Is there a gap in a qutrit chain with the moves 01 ↔ 02 ↔ 20 and 12 ↔ 22?

Each site of an infinite chain has the states |0⟩, |1⟩, |2⟩, and H = Σhᵢ, where hᵢ acts on 2 consecutive sites as P₁ + P₂ + 2P₃, with orthogonal projectors on
P₁: 2|01⟩ − |02⟩ + 2|20⟩
P₂: 2|12⟩ − |22⟩
P₃: |10⟩
Bound Δ, the infimum of the positive spectrum over all finite defects and domain walls between zero-energy states.

All bounds are rounded outwards (lower ones down, upper ones up). The percentage width comes from the printed bounds, as does the percentage after “at least”, which is rounded down.

The moves conserve the count N(1) + N(2). Up to period 3, the repeating patterns on which no term acts are 0 and 1.

Upper bounds. H maps a finite defect in such patterns only to other shapes and positions of it, and any positive level among these is at least Δ (z is the Bloch phase per step, tried at ±1). A search of hundreds of defects for low levels gave these examples:
- …111 000… cannot move. On it H = 2.
- …000 1 000… and …000 2 000… form a closed class, which travels in steps of 1. On it 9H = [[22,−2+4z], [−2+4z⁻¹,5−2z−2z⁻¹]]. At z = 1 the lowest level is (23 − √457)/18 ≤ 0.09014.
- …000 111… reaches more than 1000 shapes. Keeping 3, 10, 40, 200, 1000 of them, always adding the narrowest neighbour (widths up to 2, 3, 4, 6, 7), and minimizing ⟨H²⟩/⟨H⟩, which ignores zero modes, gives Δ ≤ 0.585, 0.307, 0.141, 0.0692, 0.0546.

On 3 sites, h₁+h₂ splits the strings on which it acts into connected classes:
001 002 010 020 200: [[4,−2,0,4,0], [−2,1,0,−2,0], [0,0,22,−2,4], [4,−2,−2,5,−2], [0,0,4,−2,4]]/9, characteristic polynomial x²(81x³ − 324x² + 329x − 82), eigenvalues 0 (×2), 0.374, 1.05, 2.58
the 10 strings connected to 011: eigenvalues 0 (×2), 0.0190, 0.213, 0.557, 1.16, …
100 (and 2 more with this spectrum): 2
112 122 212 222: [[4,−2,0,0], [−2,5,0,−2], [0,0,4,−2], [0,−2,−2,2]]/5, characteristic polynomial x(x − 1)(5x² − 10x + 4), eigenvalues 0, (5 − √5)/5, 1, (5 + √5)/5
121 221: [[4,−2], [−2,1]]/5, eigenvalues 0, 1

Lower bounds. Let εₘ be the least nonzero level of m consecutive terms with open ends. Terms more than 1 apart commute, so their products are ≥ 0, and ‖h‖ ≤ 2. Squaring the block and adding its translates, as Knabe did, then gives Δ ≥ (mεₘ − 2)/(m − 1), which no length below makes positive. More flexibly, a semidefinite program makes Σᵢⱼhᵢhⱼ/(m − |i − j|) − γΣhᵢ/m + Y⊗1 − 1⊗Y ≥ 0 on the block, where Y acts on the excited states of m − 1 terms, within each class of strings that they connect. Over all translates Y cancels and only distant products are missing, so H² ≥ γH and Δ ≥ γ.
m | largest matrix | εₘ ≥ | in the class of | unknowns in Y | γ | seconds
2 | 10 | 0.0190 | 011 | 3 | fails (≈ −0.87) | 0.03
3 | 28 | 0.0210 | 0011 | 52 | fails (≈ −0.048) | 0.07
4 | 76 | 0.0209 | 00011 | 593 | 0.0354 | 0.5
5 | 232 | 0.0208 | 000011 | 5919 | 0.0424 | 48

What mattered at m = 4. Each version of that inequality is limited by a worst block state (uncertified), whose products at distance 0, 1, … add up to about the best γ, in units of its energy. With Y = 0 it has 13, 34, 34, 19% of its energy on successive terms, whereas Y forces equal shares.
version | % of its energy in the leading parts of h | products by distance | γ
Y = 0 | P₁: 62, P₃: 21, P₂: 17 | 1.207, −1.584, 0.057, 0.002 | none
no products beyond distance 1 | P₁: 69, P₂: 22, P₃: 9 | 1.085, −1.261 | none
full | P₁: 68, P₂: 22, P₃: 10 | 1.1004, −1.1873, 0.1196, 0.0028 | 0.0354

So 0.0424 ≤ Δ ≤ 0.0546, a width of 22% of the upper bound. The level ε₅ ≤ 0.0209, with ≈0, <1, 10, 51, 39% of its energy on successive terms, lies at least 50% below Δ: the ends put it inside the bulk gap.